Stability against breakup of charges (−1, −1, +4, −1) of masses (3, 3, 1.5, 1) in a plane

Four point charges move in a continuous plane, with H = Σ pᵢ²/2mᵢ + Σᵢ<ⱼ qᵢqⱼ/rᵢⱼ and ħ = 1. Particles 1 to 4 have charges −1, −1, +4, −1 and masses 3, 3, 1.5, 1. E is the bottom of the spectrum, at zero total momentum, with identical particles symmetric in space. Labels such as 13 name groups of particles. Is there a bound state, and by how much?

All bounds are rounded outwards (lower ones down, upper ones up). Percentages come from the printed numbers and, except the first trial function's, are rounded down.

By the HVZ theorem the continuum starts at the lowest breakup into two fragments. A trial energy proves binding only against lower bounds on those. A fragment with no attraction counts as 0, and a pair with attraction −g/r and ν = 1/mᵢ + 1/mⱼ has −2g²/ν. Triples are bounded below by a verified local energy (Barta) or by their pairs. Upper bounds come from Gaussians or from their own breakups. Rounded outwards:
13, 23: g = 4, ν = 1, energy −32
34: g = 4, ν = 5/3, energy −19.2
123: [−59.208, −59.045], at least 84% below its pair 13
134, 234: [−46.296, −46.152], at least 44% below its pair 13

The breakups, up to symmetry, are:
fragments | their charges | energy
123 + 4 | +2, −1 | [−59.208, −59.045]
134 + 2 | +2, −1 | [−46.296, −46.152]
13 + 24 | +3, −2 | −32
12 + 34 | −2, +3 | −19.2
124 + 3 | −3, +4 | 0
The lowest is 123 + 4. If the lowest breakup has oppositely charged fragments, their 1/r tail binds them. Here every breakup is of that type. So the system is bound whatever a trial function gives.

A first trial function is exp(−Σ aᵢⱼrᵢⱼ²), with a₁₃ = a₂₃ = 20, a₃₄ = 3.3 and the rest zero. Its kinetic energy is Σaν ≈ (2 × 20 × 1 + 3.3 × 5/3) ≈ 45.5. Each ⟨1/r⟩ is √(2π/Ω), where Ω is the pair's resistance in a network of conductances aᵢⱼ: Ω₁₂ = 0.1000, Ω₁₃ = Ω₂₃ = 0.05000, Ω₁₄ = Ω₂₄ = 0.3530, Ω₃₄ = 0.3030. The potential energy is 7.927 − 8 × 11.21 + 2 × 4.219 − 4 × 4.554 ≈ −91.5. The total, about −46.0, is 22% short of −59.208.

Sums of such Gaussians, symmetrized and with every aᵢⱼ locally optimized as a random search adds terms, under a growing cap on their widths, give in ball arithmetic the upper bounds U. Margins are relative, and rounded down.
Gaussians | U | margin below −59.208 | below −59.045 (no proof) | seconds
1 | −55.4 | −6.44% | −6.18% | 0.03
3 | −63.9 | 7.92% | 8.22% | 0.1
8 | −66.5 | 12.3% | 12.6% | 0.5
20 | −67.137 | 13.3% | 13.7% | 1.4
60 | −67.238 | 13.5% | 13.8% | 3.5
200 | −67.244 | 13.5% | 13.8% | 15

U first passes −59.208 with three Gaussians. The system is bound, by at least 8.03. A separate splitting of H into triples gives E ≥ −68.87, so the binding energy is at most 9.83.

In the last trial state (⟨1/r⟩ is rounded so as to raise the energy, and ⟨r⟩ is uncertified):
pairs | qᵢqⱼ | ⟨1/r⟩ | ⟨r⟩ | ⟨r⟩ of the pair alone
12 | +1 | 10.390 | 0.158 | –
13, 23 | −4 | 15.798 | 0.126 | 0.125
14, 24 | +1 | 6.1043 | 0.286 | –
34 | −4 | 7.6754 | 0.267 | 0.208